Density-matrix conditions for the anion of divinyl ketone in the Pariser–Parr–Pople model

The neutral parent is C₅H₆O, with the SMILES C=CC(=O)C=C. Its six heavy atoms, numbered in that order, have one π orbital each, and the five bonds are 1–2–3–4, 5–6 and 3–5. The Hamiltonian is H = −t Σ hᵢⱼ + Σ εᵢnᵢ + U Σ nᵢ↑nᵢ↓ + Σ Vᵢⱼ(nᵢ − 1)(nⱼ − 1), where hᵢⱼ = Σσ (c†ᵢσ cⱼσ + h.c.) hops along a bond. Here t = 2.4 eV and U = 11.26 eV. The site energy εᵢ is −4 eV on oxygen 4, and 0 elsewhere. The geometry is idealized as flat, with bonds of 1.4 Å and 120° angles; 1–2–3–5 and 2–3–5–6 are trans. The last sum has each pair of atoms once. At r Å apart, Vᵢⱼ is Ohno's form U/√(1 + (Ur/14.4)²) rounded to 0.01 eV, which at the shortest distances gives 7.59 eV at 1.40 Å, 5.25 eV at 2.425 Å and 4.68 eV at 2.80 Å.

We bound E₀, the lowest energy of this finite lattice model with seven π electrons and any spin, by minimizing ⟨H⟩ under conditions that every two-electron density matrix obeys. The dual solutions are verified in interval arithmetic.

Bounds are rounded outwards (lower ones down, upper ones up). Gaps, gains and their percentages come from the printed numbers.

The Hückel levels are −5.741, −3.089, −2.400, 0.425, 2.400 and 4.405 eV, so seven free electrons leave an open shell, with one in the orbital at 0.425 eV. The best determinant found gives E₀ ≤ −6.941 eV and a Lanczos vector of spin 1/2 over 300 determinants gives E₀ ≤ −7.498 eV, a correlation energy of 0.557 eV.

Averaged over spin rotations and the symmetry (1↔6, 2↔5), the one- and two-electron density matrices have 204 distinct entries, which fix ⟨H⟩ and are tied by ⟨Σnᵢ⟩ = 7 and ⟨c†c(Σnᵢ − 7)⟩ = 0. Condition D asks for ⟨A†A⟩ ≥ 0 for every combination A of products cc, which gives blocks of 21 singlet and 15 triplet pairs. Alone, it lets all 21 electron pairs take the ground state of two electrons with the one-body terms divided by 6, after the products of charges are expanded. That energy is at least −5.9871 eV for a singlet and −5.9845 eV for a triplet, so E₀ ≥ 83.77 + 21×(−5.9871) = −41.9591 eV. This puts 3.81 electrons in one orbital.

Q does the same for c†c†, and G for c†c less a constant, with 36 charge and 36 spin operators. T1 and T2 ask for ⟨A†A + AA†⟩ ≥ 0 with A made of ccc or of c†cc, in which three-electron terms cancel; T2 has 216 spin-½ and 90 spin-3/2 operators. Symmetry splits the blocks further.

conditions | largest block | seconds | E₀ ≥ | gap/correlation energy
DQ | 13 | 0.08 | −9.647 | 386%
DG | 20 | 0.2 | −7.930 | 78%
DQG | 20 | 0.2 | −7.658 | 29%
DQG + T1 | 36 | 0.4 | −7.541 | 7.7%
DQG + T2 terms within a bond | 22 | 0.2 | −7.658 | 29%
DQG + T2 terms on any two atoms | 52 | 0.4 | −7.610 | 20%
DQG + T1 + T2 | 112 | 2.3 | −7.517 | 3.4%
DQG at Sᶻ = ½, without the spin average | 39 | 1.6 | −7.545 | 8.4%

The optima found violate the missing conditions by these lowest eigenvalues, for A with a unit vector of coefficients over distinct products of spin orbitals.

optimum | Q (singlet, triplet) | G (charge, spin) | T1 (spin ½, 3/2) | T2 (spin ½, 3/2)
D | −2.4, −2.4 | −8.5, −9.5 | −2.5, −2.5 | −9.5, −9.5
DQ | imposed | −0.80, −0.39 | −0.45, −0.19 | −0.82, −0.59
DG | −0.062, −0.020 | imposed | −0.055, −0.030 | −0.075, −0.026
DQG | imposed | imposed | −0.012, −0.014 | −0.016, −0.018
DQG + T1 | imposed | imposed | imposed | −0.0039, −0.0049

A most violated T2 operator at the DQG optimum has 0%, 66% and 34% of its weight on one, two and three atoms. Of the 0.141 eV that T1 and T2 gain together, T1 alone brings 83% and T2 within bonds 0%. Taking one block out of DQG lowers its unrounded bound (in eV) by 1.902 for G's charge block, 0.173 for Q's singlets, 0.159 for G's spin block, 0.142 for D's singlets and 0.042 for Q's triplets, and by under 0.001 for D's triplets. Some of the uncertified optimal moments compare with the symmetry-averaged trial state's as follows.

moment | DQ | DQG | all five | trial state
⟨n₁⟩ | 1.030 | 1.128 | 1.127 | 1.125
⟨n₂⟩ | 1.074 | 1.057 | 1.050 | 1.050
⟨n₃⟩ | 0.988 | 0.884 | 0.893 | 0.892
⟨n₄⟩ | 1.804 | 1.747 | 1.754 | 1.758
⟨n₁↑n₁↓⟩ | 0.047 | 0.211 | 0.216 | 0.216
⟨n₂↑n₂↓⟩ | 0.110 | 0.216 | 0.224 | 0.225
⟨n₃↑n₃↓⟩ | 0.125 | 0.147 | 0.156 | 0.158
⟨n₄↑n₄↓⟩ | 0.804 | 0.749 | 0.758 | 0.762
⟨h₁₂⟩ | 0.287 | 1.491 | 1.517 | 1.520
⟨h₂₃⟩ | 0.777 | 0.967 | 0.964 | 0.963
⟨h₃₄⟩ | 0.776 | 0.964 | 0.951 | 0.949
⟨S₁·S₂⟩ | −0.047 | −0.347 | −0.340 | −0.339
⟨S₂·S₃⟩ | −0.200 | −0.155 | −0.133 | −0.130
⟨S₃·S₄⟩ | −0.061 | −0.080 | −0.073 | −0.071
natural occupation 3 | 1.184 | 1.917 | 1.919 | 1.920
natural occupation 4 | 1.017 | 1.002 | 1.004 | 1.004
natural occupation 5 | 0.843 | 0.098 | 0.091 | 0.088

As the electron number N varies, the first three rungs give these lower bounds.

N | best determinant | trial spin | E₀ ≤ | DQ | DG | DQG | last gap/correlation energy
4 | −10.523 | 1 | −10.767 | −11.483 | −10.946 | −10.886 | 49%
5 | −15.604 | 1/2 | −16.213 | −17.821 | −16.918 | −16.450 | 39%
6 | −15.781 | 0 | −16.562 | −19.092 | −16.653 | −16.619 | 7.3%
7 | −6.941 | 1/2 | −7.498 | −9.647 | −7.930 | −7.658 | 29%
8 | 8.252 | 0 | 7.785 | 7.007 | 7.322 | 7.718 | 14%